Handy–Bessis bounds for a symmetric top in the potential −40 cos θ − 2 cos²θ, with M = 3 and K = 1

A symmetric top, whose axis is at an angle θ to a field, has H = J² + V with V = −40 cos θ − 2 cos²θ. Energies are in units of the rotational constant B, and leave out the constant (A − B)K². The angular momentum is M = 3 about the field and K = 1 about the axis, and J is not truncated. Bound the lowest level of this sector, E₀.

Bounds, including derived ones, are rounded outwards (lower ones down, upper ones up). Widths come from the printed numbers.

Let z = cos θ, with a prime for d/dz. The lowest state has no node, so μₜ = ∫zᵗ Gψ dz, with G = (1 − z) (1 + z)², are the moments of a positive measure. For a test function Gh, (H − E)Gh = GR with
  R = (z² − 1)h″ + (8z − 2)h′ + (−2z² − 40z + 12 − E)h.
At E = E₀, ∫GRψ dz = 0. Taking h = zᵗ gives
  −2μₜ₊₂ − 40μₜ₊₁ + [(t + 3)(t + 4) − E]μₜ − 2tμₜ₋₁ − t(t − 1)μₜ₋₂ = 0
With μ₀ = 1, in terms of E and μ₁,
  μ₂ = 6 − 0.5E − 20μ₁
  μ₃ = −121 + 10E + 410μ₁ − 0.5Eμ₁
  μ₄ = 2509 − 210.5E + 0.25E² − 8502μ₁ + 20Eμ₁
  μ₅ = −52739 + 4482E − 10E² + 178707μ₁ − 615.5Eμ₁ + 0.25E²μ₁
  μ₆ = 1125480 − 96825.5E + 312.25E² − 0.125E³ − 3813716μ₁ + 17123Eμ₁ − 15E²μ₁

Their Hankel matrix must be positive, also when weighted by 1 − z². For instance,
  μ₂ − μ₁² = 6 − 0.5E − 20μ₁ − μ₁² ≥ 0
  μ₂μ₄ − μ₃² = 413 − 97.5E + 6.75E² − 0.125E³ − 1972μ₁ + 260Eμ₁ − 5E²μ₁ + 1940μ₁² + 10Eμ₁² − 0.25E²μ₁² ≥ 0
Where that fails, some h has R > 0, which the integral above forbids at E₀. At E = −11,
  h = z⁴ − 0.7z³ + 0.7z² − 0.04z + 0.065
  h′ = 4z³ − 2.1z² + 1.4z − 0.04
  h″ = 12z² − 4.2z + 1.4
  R = −2z⁶ − 38.6z⁵ + 93.6z⁴ − 73.02z³ + 22.37z² − 2.44z + 0.175
R is positive for −1 < z < 1, with minimum 0.018 at z ≈ 0.557. As h > 0 too, the local energy E + R/h exceeds E, and E₀ > −11 (Barta).
At E = −10.38,
  h = z⁶ + 1.3z⁴ + 1.3z³ + 1.14z² + 0.594z + 0.1623
  h′ = 6z⁵ + 5.2z³ + 3.9z² + 2.28z + 0.594
  h″ = 30z⁴ + 15.6z² + 7.8z + 2.28
  R = −2z⁸ − 40z⁷ + 97.78z⁶ − 66.6z⁵ + 2.014z⁴ + 10.906z³ − 1.4514z² − 0.80628z + 0.164274
R is positive for −1 < z < 1, with minimum 0.0031 at z ≈ 0.298. Also h > 0, so E₀ > −10.38.
At E = −9.6,
  h = −z⁴ − 2z³ − 0.8z − 0.046
  h′ = −4z³ − 6z² − 0.8
  h″ = −12z² − 12z
  R = 2z⁶ + 44z⁵ + 14.4z⁴ − 93.6z³ + 56.092z² − 9.84z + 0.6064
R is positive for −1 < z < 1, with minimum 0.025 at z ≈ 0.636. Here h changes sign at z ≈ −0.0570. Kept only where h < 0, so that hR < 0, the test function is a trial state of energy below E, so E₀ < −9.6.
At E = −10.32,
  h = −z⁶ − z⁵ − z⁴ − 2.3z³ − 1.5z² − 0.93z − 0.21
  h′ = −6z⁵ − 5z⁴ − 4z³ − 6.9z² − 3z − 0.93
  h″ = −30z⁴ − 20z³ − 12z² − 13.8z − 3
  R = 2z⁸ + 42z⁷ − 58.32z⁶ − 25.72z⁵ + 68.68z⁴ − 30.476z³ + 2.94z² + 0.0024z + 0.1728
R is positive for −1 < z < 1, with minimum 0.0095 at z ≈ 0.462. Here h changes sign at z ≈ −0.318, so E₀ < −10.32.
The table has the best bounds found as more moments are used, each with an exactly checked h. Diagonalization guides the search for E. The interval's width is relative to the first excitation energy in this sector, E₁ − E₀ ≈ 17.0.

moments up to | matrix size | E₀ | width | seconds
z² | 2 | [−30.1, 50.4] | 4.7 | 0.03
z⁴ | 3 | [−15.9, −3.0] | 0.76 | 0.03
z⁶ | 4 | [−10.9, −9.8] | 0.065 | 0.04
z⁸ | 5 | [−10.371, −10.332] | 0.0023 | 0.04
z¹⁰ | 6 | [−10.35292, −10.35214] | 4.6×10⁻⁵ | 0.05
z¹² | 7 | [−10.3525681, −10.352558] | 5.9×10⁻⁷ | 0.06
z¹⁴ | 8 | [−10.3525637, −10.3525635] | 1.2×10⁻⁸ | 0.08

With moments up to z⁶: without the matrix weighted by 1 − z², only E₀ ≤ 0.7 is found.

E₀ is concave in the coefficient of z² in V, with slope ⟨z²⟩. The same method gives E₀ ≥ −10.653047 at −2.6 and E₀ ≥ −10.053901 at −1.4. The chords to E₀ ≤ −10.3525635 at −2 put ⟨z²⟩ in [0.4977, 0.5009], and diagonalization gives 0.4993.

Perturbation theory about the free top multiplies its lowest state by 1 + h₁ + h₂ + …, with
  h₁ = (91z + 2z²)/18
  h₂ = (−21257z + 484832z² + 20808z³ + 216z⁴)/42768
Its partial sums, of the terms as rounded, compare with the best bounds on E₀ as follows.

order | energy term | sum | (sum − nearer bound)/(E₁ − E₀)
0 and 1 | 5/3 ≈ 1.667 | 1.667 | 0.71
2 | ≈ −21.679 | −20.012 | −0.57
3 | ≈ 9.473 | −10.539 | −0.011
4 | ≈ 16.175 | 5.636 | 0.94
5 | ≈ −30.732 | −25.096 | −0.87
6 | ≈ −17.104 | −42.200 | −1.9

Let E* be the lowest level for M = 4. With test functions (1 − z)^(3/2) (1 + z)^(5/2) h,
  R = (z² − 1)h″ + (10z − 2)h′ + (−2z² − 40z + 20 − E)h
  −2μₜ₊₂ − 40μₜ₊₁ + [(t + 4)(t + 5) − E]μₜ − 2tμₜ₋₁ − t(t − 1)μₜ₋₂ = 0
  μ₂ = 10 − 0.5E − 20μ₁
  μ₃ = −201 + 10E + 415μ₁ − 0.5Eμ₁
  μ₄ = 4229 − 215.5E + 0.25E² − 8722μ₁ + 20Eμ₁
At E = 1,
  h = z⁴ + 0.5z² + 0.22z + 0.09
  h′ = 4z³ + z + 0.22
  h″ = 12z² + 1
  R = −2z⁶ − 40z⁵ + 70z⁴ − 28.44z³ − 0.48z² + 0.78z + 0.27
R is positive for −1 < z < 1, with minimum 0.047 at z ≈ 0.440. Also h > 0, so E* > 1.
At E = 2.4,
  h = −z⁴ − 2z³ − 0.6z² − z − 0.155
  h′ = −4z³ − 6z² − 1.2z − 1
  h″ = −12z² − 12z − 1.2
  R = 2z⁶ + 44z⁵ + 11.6z⁴ − 73.2z³ + 40.55z² − 7z + 0.472
R is positive for −1 < z < 1, with minimum 0.039 at z ≈ 0.560. Here h changes sign at z ≈ −0.163, so E* < 2.4.
Moments up to z¹⁴ put E* in [1.8100247, 1.8100249], and E* − E₀ in [12.1625882, 12.1625886].